Bounds from closed walks for the Hubbard model on the honeycomb lattice at n = 1

Spin-½ electrons move on an infinite two-dimensional lattice with sites A and B in each cell. Each cell's bonds, with the far end's cell offset in brackets, are A–B, B–A(1,0), B–A(0,1). Each site has three bonds.

  H = −Σ_bonds t T_ij + Σ_sites U d_i,

with T_ij = Σ_σ (c†_iσ c_jσ + h.c.), n_i = n_i↑ + n_i↓ and d_i = n_i↑ n_i↓. Here t = 1 and U = 1. There is n = 1 electron per site, and e is the ground-state energy per site. What do closed walks prove about e and ⟨d⟩?

Bounds are rounded outwards (lower ones down, upper ones up). Gaps come from the printed bounds, as does the percentage after “at least”, which is rounded down.

The Langer–Mattis bound. The lattice is bipartite, with A on one side and B on the other, so averaging over particle–hole conjugation makes every ⟨n_iσ⟩ = ½. Then b_iσ = (2n_i,−σ − 1)c_iσ has {b, b†} = 1 and ⟨{c, b†}⟩ = 0, so c and b obey Pauli's principle as two orbitals would. Since d = (c†b + b†c)/4 + n_σ/2, H is quadratic in them apart from U/4 per site, and a level ε of the hopping matrix gives the block [[ε, 0.125], [0.125, 0]] for each spin. Filling the negative levels gives
  e ≥ 0.25 − avg √(ε² + 0.0625),
where avg is the mean over that matrix's spectrum. The Fermi sea in a staggered magnetic field ±Δ has ⟨d_i⟩ = ¼ − m_i², m_i being its staggered shift of ⟨n_i↑⟩. With |U|m² ≥ 2Δm − Δ²/|U|,
  e ≤ 0.25 + Δ² − avg √(ε² + Δ²).

At wave vector k the levels solve ε² − 3 − 2 cos k₁ − 2 cos k₂ − 2 cos(k₁ − k₂) = 0. Let w count the walks of j steps to each site. Then Σw², averaged over the start, is M_2j = avg ε^2j.
  From A (and likewise B), by j:
    1: 1 on B(−1,0), B(0,−1), B. Σw² = 3.
    2: 3 on A; 1 on A(−1,0), A(−1,1), A(0,−1), A(0,1), A(1,−1), A(1,0). Σw² = 15.
    3: 5 on B(−1,0), B(0,−1), B; 2 on B(−1,−1), B(−1,1), B(1,−1); 1 on B(−2,0), B(−2,1), B(0,−2), B(0,1), B(1,−2), B(1,0). Σw² = 93.
    4: 15 on A; 8 on A(−1,0), A(−1,1), A(0,−1), A(0,1), A(1,−1), A(1,0); 2 on A(−2,1), A(−1,−1), A(−1,2), A(1,−2), A(1,1), A(2,−1); 1 on A(−2,0), A(−2,2), A(0,−2), A(0,2), A(2,−2), A(2,0). Σw² = 639.
    5: 31 on 3 sites; 18 on 3 sites; 11 on 6 sites; 3 on 6 sites; 2 on 3 sites; 1 on 6 sites. Σw² = 4653.
    6: 93 on A; 60 on 6 sites; 24 on 6 sites; 15 on 6 sites; 3 on 12 sites; 1 on 6 sites. Σw² = 35169.
So M_2 = 3, M_4 = 15, M_6 = 93, M_8 = 639, M_10 = 4653 and M_12 = 35169.

In x = ε², the square root has negative even derivatives and positive odd ones. So Gauss's quadrature overestimates its mean, and Radau's, with an extra node at x = 0, underestimates it.
  One Gauss node, at M_2: e ≥ 0.25 − √(3 + 0.0625) ≥ −1.5000.
  One Radau node, at M_4/M_2 = 5 with weight M_2²/M_4 = 0.6, and Δ = 0.23: 0.25 + 0.0529 − (0.4) × 0.23 − (0.6)√(5 + 0.0529) gives e ≤ −1.1378.
More nodes are zeros of the orthogonal polynomials P_(j+1) = εP_j − a_j P_(j−1), with a_j = 3, 2, 3, 5/3, 44/15, 393/220. Each sum is of weight × square root, and its bound is certified from unrounded values.
  Gauss, to M_6: x² − 8x + 9 = 0 at 1.35425 and 6.64575; 0.68898 × 1.19027 + 0.31102 × 2.59003 ≈ 1.62562, so e ≥ −1.3757.
  Radau, to M_8, Δ = 0.12: 3x² − 29x + 52 = 0 at 2.37818 and 7.28849; 0.19231 × 0.12000 + 0.58792 × 1.54680 + 0.21977 × 2.70239 ≈ 1.52638, so e ≤ −1.2619.
  Gauss, to M_10: 5x³ − 63x² + 204x − 132 = 0 at 0.859761, 3.933084 and 7.807154; 0.491087 × 0.960344 + 0.360185 × 1.998896 + 0.148728 × 2.805290 ≈ 1.608810, so e ≥ −1.3589.
  Radau, to M_12, Δ = 0.07: 44x³ − 633x² + 2555x − 2524 = 0 at 1.46616, 4.84523 and 8.07498; 0.10381 × 0.07000 + 0.50615 × 1.21287 + 0.27609 × 2.20230 + 0.11395 × 2.84251 ≈ 1.55310, so e ≤ −1.2982.
Walks of 16 steps give −1.3543 ≤ e ≤ −1.3111, and of 24 steps give −1.3516 ≤ e ≤ −1.3193, and of 32 steps give −1.3510 ≤ e ≤ −1.3220, in <0.1 s. By Radau's rule the lower formula is at most −1.3503.

Anderson's bound instead spreads one cell of H − μN over equivalent terms of an operator h on the sites A01 B01 A02 B10 A11 B11, numbered from 1, and takes its lowest level over all particle numbers. Sites are named by position, so B10 is site B of cell (1,0). The best weights, at μ = 0.5, round to
  h = −2(T_12 + T_23 + T_45 + T_56)/4 − T_25 + 2(d_2 + d_5)/2 − (n_2 + n_5)/2.
With 0, 1, 2, … electrons the lowest levels are about 0.00, −1.78, −3.25, −3.63, −3.994, −3.994, −3.994, −3.994, −3.994, −3.63, −3.25, −1.78, 0.00. The proved minimum gives e ≥ [−3.9942 + 0.5 × 2]/2 = −1.4971.
Below, U varies, and the best bounds' gap is relative to |upper bound|.
U | Langer–Mattis | cluster | upper bound | gap
0.25 | −1.5146 | −1.6705 | −1.5092 | 0.36%
0.5 | −1.4570 | −1.6109 | −1.4469 | 0.70%
1 | −1.3510 | −1.4971 | −1.3220 | 2.2%
2 | −1.1717 | −1.2918 | −1.0727 | 9.2%
4 | −0.9101 | −0.9617 | −0.6739 | 35%
The cluster is better in no row. At large U the two formulas tend to −6/|U| and −3/|U|.

At U = 1, a Hartree–Fock state with no appreciable local spins and about equal densities on all sites improves the upper bound to −1.3244, so at least 8% of the gap between the two 32-step bounds lies on the upper side. Thus −1.3510 ≤ e ≤ −1.3244. The lower bound comes from walks of 32 steps, by a separate certificate that is not shown. Since e is concave in U with slope ⟨d⟩, the chord to U = 2 gives ⟨d⟩ ≥ (−1.1717 + 1.3244)/1 ≥ 0.152, and that to U = 0 gives ⟨d⟩ ≤ (−1.3244 + 1.5755)/1 ≤ 0.252, no better than the obvious ¼. The bound −1.5755 at U = 0 is from the same Gauss rule. Uncertified, the lower formula's slope is 0.200, and the best trial state has 0.250.